Free energy of the Ising model with couplings of both signs in a field on the stacked kagome lattice with two types of bond

The infinite stacked kagome lattice has sites A, B and C in each cell (x,y,z). With a bare letter meaning cell 0, the bonds of type 1 are the translates of A–B, A–B(−1,0,0), A–C, A–C(0,−1,0), B–C and B–C(1,−1,0); those of type 2 are the translates of A–A(0,0,1), B–B(0,0,1) and C–C(0,0,1). Each site has a spin + or −, and δᵢⱼ is 1 for equal spins and 0 otherwise, while uᵢ is 1 for + and 0 for −. The Boltzmann weight has a factor (11/10)^δᵢⱼ for each bond of type 1, (2/5)^δᵢⱼ for each bond of type 2 and 3^uᵢ for each site. Up to a shift of the energy's zero, that is H = −ΣJσᵢσⱼ − hΣσᵢ with βJ₁ = 0.048, βJ₂ = −0.458 and βh = 0.549. Z sums these weights on a box of N sites with free boundaries. Bound p = lim (ln Z)/N, which is −βf per site.

Bounds are rounded outwards (lower ones down, upper ones up). Gaps and percentages come from the printed numbers.

Give the states +, − independent probabilities (15/23, 8/23) on every site. By Gibbs–Bogoliubov, p is at least any state's entropy plus its mean log weight, here 0.6461 + 1.0926 ln(11/10) + 0.5463 ln(2/5) + (15/23) ln 3, so p ≥ 0.9661.

Order the sites by z, then y, then x, then letter, and write the weight as a product of one factor W per site, which depends on that site and on a few earlier ones, its shield. Summing over the last site turns its W into a number R(shield), and so on backwards, so each site multiplies Z by between min R and max R. Moving a positive factor from some sites in one W to their translates in another leaves p unchanged, and can make R more even. Each site is numbered 0, and its shield 1, 2, … is the first k of its list.
A: B(−1,0,0), C(0,−1,0), A(0,0,−1), C(0,0,−1), B(0,0,−1), C(1,−1,0), B(−1,1,−1), A(0,1,−1), A(1,0,−1), C(−1,0,0), B(0,−1,0), A(−1,0,0)
B: A, C(1,−1,0), B(0,0,−1), C(0,0,−1), A(1,0,−1), A(0,1,−1), C(1,0,−1), B(−1,1,−1), B(1,0,−1), C(0,−1,0), A(1,−1,0), B(−1,0,0)
C: B, A, C(0,0,−1), A(0,1,−1), B(−1,1,−1), B(0,1,−1), C(0,1,−1), C(−1,1,−1), A(−1,1,−1), C(1,−1,0), B(−1,0,0), C(0,−1,0)

With nothing moved, only the sites that interact with site 0 matter.
A: W = (11/10)^(δ₀₁ + δ₀₂) · (2/5)^δ₀₃ · 3^u₀, so R(+++) = 363/250 + 1 = 613/250, R(++−) = 363/100 + 2/5 = 403/100, R(+−+) = R(−++) = 33/25 + 11/10 = 121/50, R(+−−) = R(−+−) = 33/10 + 11/25 = 187/50, R(−−+) = 6/5 + 121/100 = 241/100, R(−−−) = 3 + 121/250 = 871/250.
B: W = (11/10)^(δ₀₁ + δ₀₂) · (2/5)^δ₀₃ · 3^u₀, so R(+++) = 363/250 + 1 = 613/250, R(++−) = 363/100 + 2/5 = 403/100, R(+−+) = R(−++) = 33/25 + 11/10 = 121/50, R(+−−) = R(−+−) = 33/10 + 11/25 = 187/50, R(−−+) = 6/5 + 121/100 = 241/100, R(−−−) = 3 + 121/250 = 871/250.
C: W = (11/10)^(δ₀₁ + δ₀₂) · (2/5)^δ₀₃ · 3^u₀, so R(+++) = 363/250 + 1 = 613/250, R(++−) = 363/100 + 2/5 = 403/100, R(+−+) = R(−++) = 33/25 + 11/10 = 121/50, R(+−−) = R(−+−) = 33/10 + 11/25 = 187/50, R(−−+) = 6/5 + 121/100 = 241/100, R(−−−) = 3 + 121/250 = 871/250.
Hence 241/100 × 241/100 × 241/100 ≤ e^(3p) ≤ 403/100 × 403/100 × 403/100, and 0.879 ≤ p ≤ 1.394.

At k = 3, move factors from 3 of A to 0 of A; 2 of A to 0 of C; 3 of B to 0 of B; 2 of B to 0 of C; 1 of C to 0 of B and 3 of C to 0 of C.
A: W = (11/10)^(δ₀₁ + δ₀₂) · (2/5)^δ₀₃ · 3^u₀ · (8/11)^(u₀ − u₃) · (16/17)^u₂, so R(+++) = 1.367 + 1.294 = 2.661, R(++−) = 2.861, R(+−+) = 2.833, R(+−−) = 2.840, R(−++) = 2.666, R(−+−) = 2.673, R(−−+) = 1.200 + 1.664 = 2.864, R(−−−) = 2.666.
B: W = (11/10)^(δ₀₁ + δ₀₂) · (2/5)^δ₀₃ · 3^u₀ · (5/7)^(u₀ − u₃) · (15/16)^(−u₀ + u₂), so R(+++) = 2.765, R(++−) = 2.968, R(+−+) = 2.948, R(+−−) = 2.954, R(−++) = 1.320 + 1.444 = 2.764, R(−+−) = 2.770, R(−−+) = 1.280 + 1.694 = 2.974, R(−−−) = 2.770.
C: W = (11/10)^(δ₀₁ + δ₀₂) · (2/5)^δ₀₃ · 3^u₀ · (17/16)^u₀ · (16/15)^(u₀ − u₁) · (7/10)^(u₀ − u₃), so R(+++) = 2.882, R(++−) = 3.075, R(+−+) = 2.876, R(+−−) = 2.867, R(−++) = 3.067, R(−+−) = 3.058, R(−−+) = 1.360 + 1.729 = 3.089, R(−−−) = 2.380 + 0.484 = 2.864.
Hence, rounding outwards, 2.660 × 2.763 × 2.864 ≤ e^(3p) ≤ 2.864 × 2.974 × 3.089, and 1.015 ≤ p ≤ 1.090.

Next, arbitrary moved factors are optimized for each side separately, the lower one by a local search. The upper bound is then the Markov entropy decomposition, which replaces the entropy per site by that of a site given its shield. Gaps are relative to Δ = p − 0.8796, the gain over uniformly random states, which is 0.171 at the midpoint of the best bounds.
k | shield states | p ≥ | p ≤ | gap/Δ | time
3 | 24 | 1.030 | 1.072 | 25% | 0.2 s
4 | 48 | 1.034 | 1.063 | 17% | 0.2 s
5 | 96 | 1.0481 | 1.0524 | 2.5% | 0.2 s
6 | 192 | 1.0483 | 1.0520 | 2.2% | 0.4 s
8 | 768 | 1.0490 | 1.0515 | 1.5% | 0.7 s
10 | 3,072 | 1.0496 | 1.0510 | 0.82% | 4 s
12 | 12,288 | 1.04992 | 1.05064 | 0.42% | 29 s

Adding B(0,0,−1) for A, A(1,0,−1) for B and B(−1,1,−1) for C at k = 5 divides the gap by 6.7, while adding C(1,−1,0) for A, A(0,1,−1) for B and B(0,1,−1) for C at k = 6 removes 14% of it. The Bethe approximation, 1.04945, lies 0.27% of Δ below the best lower bound. At k = 6, the upper bound is 1.394 with nothing moved, 1.0727 with one-site factors, 1.0526 with pairs and 1.0520 with triples, as with all factors.

The local distribution that attains the k = 12 upper bound has, uncertified, ⟨δᵢⱼ⟩ = 0.565 on type 1, ⟨δᵢⱼ⟩ = 0.352 on type 2 and ⟨uᵢ⟩ = 0.621, against 0.546, 0.546 and 0.652 in the product state. With the weight 3^(uᵢ) changed to w^(uᵢ), w = 30/11 gives p ≤ 0.99198 and w = 33/10 gives p ≤ 1.11037. As p is convex in ln w, with slope ⟨uᵢ⟩, chords to p ≥ 1.04992 prove 0.607 ≤ ⟨uᵢ⟩ ≤ 0.635, averaged over sites.